Order of two Bloch levels at k = (1, 0, 0) in a body-centred orthorhombic lattice with space group I2₁2₁2₁

A particle in the infinite continuum has H = −∇² + V, with

V = 0.3 C₁ − 0.4 C₂ − 0.3 C₃
C₁ = sin x cos y
C₂ = cos x sin z
C₃ = cos 2x sin y cos z

The coordinates are the phases bᵢ·r of the conventional cell's reciprocal basis, so ∇² = ∂x² + 1.5∂y² + 2∂z², with energies in units of ħ²b₁²/2m. Reciprocal vectors G = (h, j, l) have integer entries with h + j + l even, and |G|² = h² + 1.5j² + 2l².

At Bloch vector k = (1, 0, 0), sector A is even under (x, y, z) → (−x + π, y, −z), and odd under (−x, −y + π, z). Sector B is even under (−x, −y + π, z), and odd under (−x + π, y, −z). Bound their lowest levels, E_A and E_B, and Δ = E_B − E_A.

Bounds are rounded outwards (lower ones down, upper ones up). Percentages and bounds on Δ come from the printed numbers.

Term by term V ≥ −(0.3×1 + 0.4×1 + 0.3×1) = −1, and subdividing the cell proves V ≥ v = −0.501.

Sector A has symmetrized waves of kinetic energy 1, 1.5, 4.5, …, of which nine are needed.

function | kinetic energy t | mean square
f₁ = sin x | 1 | 1/2
f₂ = cos y | 1.5 | 1/2
f₃ = sin x sin y cos z | 4.5 | 1/8
f₄ = cos x cos y sin z | 4.5 | 1/8
f₅ = cos 2x cos y | 5.5 | 1/4
f₆ = sin 2x sin z | 6 | 1/4
f₇ = sin x cos 2y | 7 | 1/4
f₈ = cos 2x sin 2y cos z | 12 | 1/8
f₉ = sin 3x sin y cos z | 12.5 | 1/8

C₁f₁ = (1/2) f₂ − (1/2) f₅
C₂f₁ = (1/2) f₆
C₃f₁ = −(1/2) f₃ + (1/2) f₉
Vf₁ = 0.15 f₂ + 0.15 f₃ − 0.15 f₅ − 0.2 f₆ − 0.15 f₉
C₁f₂ = (1/2) f₁ + (1/2) f₇
C₂f₂ = f₄
C₃f₂ = (1/2) f₈
Vf₂ = 0.15 f₁ − 0.4 f₄ + 0.15 f₇ − 0.15 f₈

So f₁ has energy θ = 1, and squared couplings (after normalization) w₂ = 0.15² = 0.0225, w₃ = 0.15²/4 = 0.005625, w₅ = 0.15²/2 = 0.01125, w₆ = 0.2²/2 = 0.02 and w₉ = 0.15²/4 = 0.005625. Orthogonal to f₁ and f₂, H ≥ t + v ≥ 4.5 − 0.501 = 3.999. So E = 0.948 is a lower bound if the Schur complement of H − E on f₁ and f₂ is nonnegative. Each other function lowers that by at most the product of its couplings over t + v − E, which leaves 1/2 × [[a, b], [b, c]], with
a = 0.052 − 0.005625/3.051 − 0.01125/4.051 − 0.02/4.551 − 0.005625/11.051 ≥ 0.0424
c = 0.552 − 0.04/3.051 − 0.01125/5.551 − 0.005625/10.551 ≥ 0.5363
b = 0.15
As a > 0 and ac ≥ b², E_A ≥ 0.948. From above, f₁ + u f₂ has energy (1 + 0.3 u + 1.5 u²)/(1 + u²), and u = −0.28 gives E_A ≤ 0.959.

Sector B starts at t = 1, 2, 4.5, …, of which nine are needed.

function | t | mean square
g₁ = cos x | 1 | 1/2
g₂ = sin z | 2 | 1/2
g₃ = sin x cos y sin z | 4.5 | 1/8
g₄ = cos x sin y cos z | 4.5 | 1/8
g₅ = sin 2x cos y | 5.5 | 1/4
g₆ = cos 2x sin z | 6 | 1/4
g₇ = cos x cos 2z | 9 | 1/4
g₈ = cos 3x sin y cos z | 12.5 | 1/8
g₉ = cos 2x sin y sin 2z | 13.5 | 1/8

C₁g₁ = (1/2) g₅
C₂g₁ = (1/2) g₂ + (1/2) g₆
C₃g₁ = (1/2) g₄ + (1/2) g₈
Vg₁ = −0.2 g₂ − 0.15 g₄ + 0.15 g₅ − 0.2 g₆ − 0.15 g₈
C₁g₂ = g₃
C₂g₂ = (1/2) g₁ − (1/2) g₇
C₃g₂ = (1/2) g₉
Vg₂ = −0.2 g₁ + 0.3 g₃ + 0.2 g₇ − 0.15 g₉

Here θ = 1, and w₂ = 0.2² = 0.04, w₄ = 0.15²/4 = 0.005625, w₅ = 0.15²/2 = 0.01125, w₆ = 0.2²/2 = 0.02 and w₈ = 0.15²/4 = 0.005625. Keeping g₁ and g₂, with E = 0.9519 below 4.5 − 0.501:
a = 0.0481 − 0.005625/3.0471 − 0.01125/4.0471 − 0.02/4.5471 − 0.005625/11.0471 ≥ 0.03856
c = 1.0481 − 0.0225/3.0471 − 0.02/7.5471 − 0.005625/12.0471 ≥ 1.03759
b = −0.2
As a > 0 and ac ≥ b², E_B ≥ 0.9519. From above, g₁ + u g₂ has energy (1 − 0.4 u + 2 u²)/(1 + u²), and u = 0.19 gives E_B ≤ 0.9615.

So far −0.0071 ≤ Δ ≤ 0.0135, which leaves the order open. Now let P project on a sector's n functions of least kinetic energy, listed above or not. Ritz's upper bound ignores the rest. Schur's lower bound keeps the couplings to them, but lowers V to −0.501 among them. Aronszajn's lowers W = V + 0.501 ≥ 0 to WP(PWP)⁻¹PW, and also bounds the second level, which Temple's inequality needs.

sector | n | Ritz (upper) | Schur | Aronszajn | Temple | (upper − best lower)/splitting | time
A | 1 | 1.00 | 0.84 | 0.86 | 0.60 | 4184% | 4 ms
A | 4 | 0.9562 | 0.9488 | 0.9490 | 0.8939 | 215% | 3 ms
A | 10 | 0.95007 | 0.94954 | 0.94955 | 0.94015 | 16% | 4 ms
A | 23 | 0.9495715 | 0.9495701 | 0.9495701 | 0.9495307 | 0.042% | 5 ms
A | 51 | 0.94957023 | 0.94957021 | 0.94957021 | 0.94956971 | 0.00060% | 8 ms
B | 1 | 1.000 | 0.921 | 0.931 | 0.870 | 2062% | 3 ms
B | 4 | 0.9598 | 0.9521 | 0.9523 | 0.9255 | 224% | 2 ms
B | 10 | 0.95342 | 0.95289 | 0.95289 | 0.94806 | 16% | 3 ms
B | 22 | 0.95291679 | 0.95291622 | 0.95291622 | 0.95290582 | 0.017% | 4 ms
B | 51 | 0.95291625 | 0.95291623 | 0.95291623 | 0.95291597 | 0.00060% | 8 ms

Hence 0.00334600 ≤ Δ ≤ 0.00334604, and A is lower. Among all the levels at this k (uncertified), E_A is band 1 and E_B is band 2.

First-order perturbation theory gives Δ = 0, missing the splitting. Second order gives 1 − 0.0225/0.5 − 0.005625/3.5 − 0.01125/4.5 − 0.02/5 − 0.005625/11.5 ≈ 0.9464 for A, which is provably too low, by about 95% of |Δ|. For B it gives 1 − 0.04/1 − 0.005625/3.5 − 0.01125/4.5 − 0.02/5 − 0.005625/11.5 ≈ 0.9514, which is provably too low, by about 45% of |Δ|.

Against E_B ≈ 0.9529162, at n = 10 the Ritz value, 0.9534131, is 0.0004969 too high and the Schur bound, 0.9528956, is 0.0000206 too low. The omitted part of the state has mean kinetic energy 13 and mean potential −0.04 (uncertified), where the bound assumes −0.501. Giving every omitted function the least of their kinetic energies, 9.5, makes the Schur bound 0.9527004, which multiplies its error by 10. Using the floor −1 instead makes the Schur bound 0.9528711, which multiplies its error by 2.2.